Proving the ground-state spin of a six-site cluster with seven bonds as a hopping varies

The six sites have one orbital each, and the seven bonds are 1–2–3–4–5–6, 1–6 and 2–4. The Hamiltonian is H = −t Σ hᵢⱼ + U Σ nᵢ↑nᵢ↓, where hᵢⱼ = Σσ (c†ᵢσ cⱼσ + h.c.) hops along a bond. Here t = −1 and U = 4, so energies are in units of |t|.

Let H(λ) be this Hamiltonian with the hopping on 1–6 and 5–6 multiplied by λ. E(S) is the finite model's lowest energy with four electrons and total spin S. Which spin is lowest at each point of 1 ≤ λ ≤ 2?

Lower bounds are rounded down, intervals where the spin is proved are rounded inwards, and those that contain a crossing outwards. Percentages come from the printed intervals.

Values on a grid prove nothing in between, but each E is a minimum of functions linear in λ, and so is concave. It therefore lies above the chord through any two lower bounds, between their points, and below the straight line ⟨H(λ)⟩ of any one trial state, whose slope is that state's hopping energy on the scaled bonds per unit λ. The lower bounds below come from verified Cholesky factorizations (the numbers of multiplets are 105 for S = 0 and 105 for S = 1; 0.1 s in all), and the lines from the lowest state at each point, rounded upwards.

λ | E(0) ≥ | line above E(0) | E(1) ≥ | line above E(1) | other spins ≥
1 | −4.9520 | −3.4054 − 1.5464λ | −4.8061 | −2.6013 − 2.2047λ | −3.5769
1.22 | −5.3080 | −3.2331 − 1.7006λ | −5.3052 | −2.4666 − 2.3266λ | −3.8730
1.4 | −5.6292 | −3.0051 − 1.8742λ | −5.7312 | −2.3655 − 2.404λ | −4.1172
2 | −6.9368 | −2.087 − 2.4248λ | −7.2290 | −2.0892 − 2.5698λ | −4.9398

The lines above E(1) from λ = 1.4 and 2 meet at λ ≈ 1.66647, at a height of −6.3717. The nearest rival chord, under E(0), is at −6.2099 there and clears both ends too, so S = 1 on that whole interval. Between λ = 1.22 and 1.4, the chord under E(1) minus the line −3.2331 − 1.7006λ above E(0) goes from 0.002632 to −0.11726, which gives S = 0 from 1.22 up to 1.2239. Between λ = 1.4 and 1.22, the chord under E(0) minus the line −2.3655 − 2.404λ above E(1) goes from 0.1019 to −0.00962, which gives S = 1 from 1.4 down to 1.236. The points were chosen one at a time, each near the middle of a long stretch that was still open. Using every interval's chords and the lines from its two ends, they decide this much:

point added | proved | share of the range left open
1 and 2 | S = 0 on (1, 1.16); S = 1 on (1.51, 2) | 35%
1.4 | S = 0 on (1, 1.19); S = 1 on (1.26, 2) | 7.0%
1.22 | S = 0 on (1, 1.2239); S = 1 on (1.2255, 2) | 0.16%

The singlet and the triplet cross somewhere in 1.2239 ≤ λ ≤ 1.2255. At λ = 1.22 their lines' slopes are −1.7006 and −2.3266, so raising λ favours the triplet.